Ising model on the square lattice, with J₁, J₂, J₄, J₅ and J₆

The infinite square lattice consists of the integer points (x, y), with metric R² = x² + y². Each site has a spin σ = ±1, and H = Σ J σᵢσⱼ, counting each pair once, with couplings labelled by symmetry class.

class | R² | example | pairs per site
1 | 1 | (0,0) to (1,0) | 2
2 | 2 | (0,0) to (1,1) | 2
4 | 5 | (0,0) to (2,1) | 4
5 | 8 | (0,0) to (2,2) | 2
6 | 9 | (0,0) to (3,0) | 2

Bound the ground-state energy per site, E₀, for (J₁, J₂, J₄, J₅, J₆) = (−6, 2, 1, 1, 1), (−3, 3, −2, 3, −3), (6, 2, −1, −1, −1) and (4, −2, −1, 1, −1).

With spatial averages C = ⟨σᵢσⱼ⟩, the energy per site is E = 2J₁C₁ + 2J₂C₂ + 4J₄C₄ + 2J₅C₅ + 2J₆C₆. An inequality that holds in every state of a small cluster can be averaged over all the cluster's symmetry images. That makes it a linear constraint on these moments in any configuration, periodic or not. Below, a, b, c, … are the values on a cluster's sites, in order, and brackets give the classes of their pairs. Each step adds a constraint that the last optimum violates, and minimizes E again. The steps were picked from a wider search, with the final certificate known.

For (−6, 2, 1, 1, 1), E = −12C₁ + 4C₂ + 4C₄ + 2C₅ + 2C₆. Term by term, E ≥ −24 at the moments (C₁, C₂, C₄, C₅, C₆) = (1, −1, −1, −1, −1).
On the right triangle a (0,0), b (1,0), c (0,1) [ab, ac in class 1; bc in 2], ⟨(b+c−a)²⟩ = 3 − 4C₁ + 2C₂ ≥ 1, as the sum is odd, so L₁ = 1 − 2C₁ + C₂ ≥ 0. It was −2 at the last optimum; now linear programming gives E ≥ −16 at (1, 1, −1, −1, −1).
On the triangle a (0,0), b (3,0), c (1,2) [ac in 4; bc in 5; ab in 6], (a+b+c)² ≥ 1 gives L₂ = 1 + C₄ + C₅ + C₆ ≥ 0. It was −2; now E ≥ −12 at (1, 1, −1, −1, 1).
On (0,0), (1,0), (2,1) [ab in 1; bc in 2; ac in 4], (a−b+c)² ≥ 1 gives L₃ = 1 − C₁ − C₂ + C₄ ≥ 0. It was −2; now E ≥ −28/3 at (1/3, −1/3, −1, −1, 1).
On (0,0), (2,1), (1,2) [bc in 2; ab, ac in 4], (a+b+c)² ≥ 1 gives L₄ = 1 + C₂ + 2C₄ ≥ 0. It was −4/3; now E ≥ −9 at (1/2, 0, −1/2, −1, 1/2).
The certificate is E + 9 = (21/4)L₁ + 2L₂ + (3/2)L₃ + (1/4)L₄, in which no term is negative. From above, a search of periodic cells suggests σ = −1 only where y ≡ 0, 1 mod 4 (4-site cell). Per cell 2 of 8, 4 of 8, 12 of 16, 8 of 8 and 2 of 8 pairs are antiparallel, which matches the optimum, so E₀ = −9.
Relative to the ordering energy (a uniformly random configuration’s energy minus this one’s), 9, the gap went 167%, 78%, 33%, 3.7%, 0, and dropping one constraint reopens it to 100% (L₁), 33% (L₂), 33% (L₃) or 3.7% (L₄). For general couplings the multipliers are (2J₂ + J₆ − 3J₁ − 2J₄)/4 on L₁, 2J₆ on L₂, (2J₄ − J₁ − 2J₂ − J₆)/2 on L₃, (J₁ + 2J₂ + 6J₄ − 3J₆)/4 on L₄ and 2J₅ − 2J₆ on (1 + C₅). Varying J₅ alone, the proof holds for J₅ ≥ 1.

For (−3, 3, −2, 3, −3), E = −6C₁ + 6C₂ − 8C₄ + 6C₅ − 6C₆. With L₁ to L₄, E ≥ −26 at (0, −1, 1, −1, 1).
On the sites of L₂, (b+c−a)² ≥ 1 gives L₅ = 1 − C₄ + C₅ − C₆ ≥ 0. It was −2; now E ≥ −14 at (0, −1, 1, −1, −1).
On the sites of L₄, (b+c−a)² ≥ 1 gives L₆ = 1 + C₂ − 2C₄ ≥ 0. It was −2; now E ≥ −12 at (0, −1, 0, −1, 0).
On (0,0), (1,1), (2,2) [ab, bc in 2; ac in 5], (a+b+c)² ≥ 1 gives L₇ = 1 + 2C₂ + C₅ ≥ 0. It was −2; now E ≥ −56/5 at (1/5, −3/5, 1/5, 1/5, 1).
On (0,0), (3,0), (1,1) [ac in 2; bc in 4; ab in 6], (a−b+c)² ≥ 1 gives L₈ = 1 + C₂ − C₄ − C₆ ≥ 0. It was −4/5; now E ≥ −32/3 at (1/3, −1/3, 1/3, −1/3, 1/3).
On a (0,−1), b (1,0), c (2,0), d (2,1), e (0,2) [bc, cd in 1; ab, bd in 2; ac, be, de in 4; ad, ce in 5; ae in 6], ⟨(a+b−c+d−e)²⟩ = 5 − 4C₁ + 4C₂ − 6C₄ + 4C₅ − 2C₆ ≥ 1, so L₉ = 2 − 2C₁ + 2C₂ − 3C₄ + 2C₅ − C₆ ≥ 0. It was −4/3; now E ≥ −28/3 at (1/3, −1/3, −1/3, −1/3, 1).
The certificate is E + 28/3 = (1/3)L₁ + (1/3)L₄ + (2/3)L₅ + (8/3)L₉ + (8/3)(1 − C₆). Take σ = +1 only where y ≡ 0 mod 3 (3-site cell). Per cell 2 of 6, 4 of 6, 8 of 12, 4 of 6 and 0 of 6 pairs are antiparallel, which matches the optimum, so E₀ = −28/3.
Relative to the ordering energy, 28/3, the gap went 179%, 50%, 29%, 20%, 14%, 0, and dropping one constraint reopens it to 1.3% (L₁), 2.2% (L₅) or 14% (L₉). Dropping just L₄ costs nothing. The simpler choice of σ = +1 everywhere has moments (1, 1, 1, 1, 1), so the certificate's nonzero term is L₄ = 4, and it lies (1/3)·4 = 4/3 above the lower bound.

For (6, 2, −1, −1, −1), E = 12C₁ + 4C₂ − 4C₄ − 2C₅ − 2C₆. With L₁ to L₉, E ≥ −18 at (−1, −1, 0, 1, 0).
On the straight row a (2,0), b (−1,0), c (0,0), d (1,0) [bc, cd, da in 1; ab in 6], one of a = b, b ≠ c, c ≠ d, d ≠ a must fail. Their failure rates obey (1 − C₆)/2 + 3(1 + C₁)/2 ≥ 1, or L₁₀ = 2 + 3C₁ − C₆ ≥ 0. It was −1; now E ≥ −16 at (−1, −1, 0, 1, −1).
On a (0,0), b (1,0), c (0,1), d (1,1), e (2,2) [ab, ac, bd, cd in 1; ad, bc, de in 2; be, ce in 4; ae in 5], ⟨(a+b+c+d−e)²⟩ = 5 + 8C₁ + 2C₂ − 4C₄ − 2C₅ ≥ 1, so L₁₁ = 2 + 4C₁ + C₂ − 2C₄ − C₅ ≥ 0. It was −4; now E ≥ −74/9 at (−4/9, −5/9, −2/9, 1/9, 2/3).
On a (0,−1), b (−2,0), c (0,0), d (1,0), e (0,1) [ac, cd, ce in 1; ad, de in 2; ae, bc in a further class 3, with R² = 4; ab, be in 4; bd in 6], ⟨(a−b+c+d+e)²⟩ = 5 + 6C₁ + 4C₂ − 4C₄ − 2C₆ ≥ 1, so L₁₂ = 2 + 3C₁ + 2C₂ − 2C₄ − C₆ ≥ 0. It was −2/3; now E ≥ −8 at (−1/3, −1/3, −1/3, 1, 1).
On a (−2,0), b (0,0), c (1,0), d (0,1), e (0,2) [bc, bd, de in 1; cd in 2; ab, be in 3; ad, ce in 4; ae in 5; ac in 6], ⟨(b+c+d+e−a)²⟩ = 5 + 6C₁ + 2C₂ − 2C₅ − 2C₆ ≥ 1, so L₁₃ = 2 + 3C₁ + C₂ − C₅ − C₆ ≥ 0. It was −4/3; now E ≥ −22/3 at (−2/3, −1/3, −1/3, −1/3, 0).
On a (0,−1), b (1,−1), c (−1,0), d (0,0), e (1,0), f (2,0), g (0,1), k (1,1), add these lines, whose means follow the arrows:
  8de + 6(cd + ef) + 4(ad + be + dg + ek) + 2(ab + gk) → 40C₁
  4(ae + bd + dk + eg) + ac + bf + cg + fk → 20C₂
  2(ak + bg) + af + bc + ck + fg → 8C₄
  −8cf → −8C₆
  2(ag + bk) − 2(ce + df) → 0, in class 3
Over 2⁸ states the least sum is −20, so L₁₄ = 5 + 10C₁ + 5C₂ + 2C₄ − 2C₆ ≥ 0. It was −4; now E ≥ −62/9 at (−4/9, 1/9, 1/9, 1/9, 2/3).
The certificate is E + 62/9 = (4/9)L₁₀ + (25/18)L₁₁ + (13/18)L₁₂ + (11/18)L₁₃ + (1/9)L₁₄. Take σ = −1 only at (2,−1), (0,0), (2,0), (1,1), (0,2), (2,2), (2,3), (0,4), (1,4), with periods (3,0), (0,6) (18-site cell). Per cell 26 of 36, 16 of 36, 32 of 72, 16 of 36 and 6 of 36 pairs are antiparallel, which matches the optimum, so E₀ = −62/9.
Relative to the ordering energy, 62/9, the gap went 161%, 132%, 19%, 16%, 6.5%, 0, and dropping one constraint reopens it to 2.6% (L₁₀), 74% (L₁₁), 3.8% (L₁₂), 5.1% (L₁₃) or 6.5% (L₁₄). As C₅ = 1/9 + (4/9)L₁₀ − (1/9)L₁₁ + (2/9)L₁₂ − (8/9)L₁₃ + (1/9)L₁₄, any configuration within ε of E₀ has 1/9 − (16/11)ε ≤ C₅ ≤ 1/9 + ε.

For (4, −2, −1, 1, −1), E = 8C₁ − 4C₂ − 4C₄ + 2C₅ − 2C₆. With L₁ to L₁₄, E ≥ −66/5 at (−4/5, 1, 2/5, −1, −2/5).
On the sites of L₃, (a+b−c)² ≥ 1 gives L₁₅ = 1 + C₁ − C₂ − C₄ ≥ 0. It was −6/5; now E ≥ −9 at (−1/2, 1, −1/2, −1, 1/2).
On the sites of L₇, (a−b+c)² ≥ 1 gives L₁₆ = 1 − 2C₂ + C₅ ≥ 0. It was −2; now E ≥ −8 at (−3/5, 1/5, 1/5, −3/5, 1/5).
On (0,0), (1,0), (2,0) [ab, bc in 1; ac in 3], (a+b+c)² ≥ 1 gives 1 + 2C₁ + C₃ ≥ 0. On a (0,−2), b (−2,0), c (0,0), d (1,0), e (0,1) [cd, ce in 1; de in 2; ac, bc in 3; ad, be in 4; ab in 5; ae, bd in 6], ⟨(c+d+e−a−b)²⟩ = 5 + 4C₁ + 2C₂ − 4C₄ + 2C₅ − 4C₆ − 4C₃ ≥ 1, so 2 + 2C₁ + C₂ − 2C₄ + C₅ − 2C₆ − 2C₃ ≥ 0. Adding these two with weights 2 and 1 cancels C₃ and leaves L₁₇ = 4 + 6C₁ + C₂ − 2C₄ + C₅ − 2C₆ ≥ 0. It was −4/5; now E ≥ −52/7 at (−3/7, 3/7, 1/7, −1/7, 5/7).
On a (0,−1), b (−1,0), c (0,0), d (1,0), e (2,0), f (0,1), g (1,1), k (2,1), l (0,2), m (1,2), add:
  2(ac + bc + cd + cf + de + fl) + gk + gm → 14C₁
  2ab − 2(ad + bf + cg + dk + eg + fm + gl + km) → −14C₂
  −(ck + cm) − 2(ae + bl + em + kl) → −10C₄
  2(ak + bm + el) → 6C₅
  −2(al + be) → −4C₆
Over 2¹⁰ states the least sum is −16, so L₁₈ = 8 + 7C₁ − 7C₂ − 5C₄ + 3C₅ − 2C₆ ≥ 0. It was −4/7; now E ≥ −22/3 at (−2/3, 1/3, 0, −1/3, 0).
The certificate is E + 22/3 = (1/3)L₁₀ + (11/6)L₁₅ + (5/6)L₁₆ + (2/3)L₁₇ + (1/6)L₁₈. Take σ = −1 only where 3x + 2y ≡ 0, 1, 2 mod 6 (6-site cell). Per cell 10 of 12, 4 of 12, 12 of 24, 8 of 12 and 6 of 12 pairs are antiparallel, which matches the optimum, so E₀ = −22/3.
Relative to the ordering energy, 22/3, the gap went 80%, 23%, 9.1%, 1.3%, 0, and dropping one constraint reopens it to 0.29% (L₁₀), 1.1% (L₁₇) or 1.3% (L₁₈). Dropping just L₁₅ or L₁₆ costs nothing. As C₂ = 1/3 − (1/3)L₁₀ + (1/6)L₁₅ + (1/6)L₁₆ + (1/3)L₁₇ − (1/6)L₁₈, any configuration within ε of E₀ has 1/3 − ε ≤ C₂ ≤ 1/3 + (1/2)ε.

The searches whose results were kept took 1 s.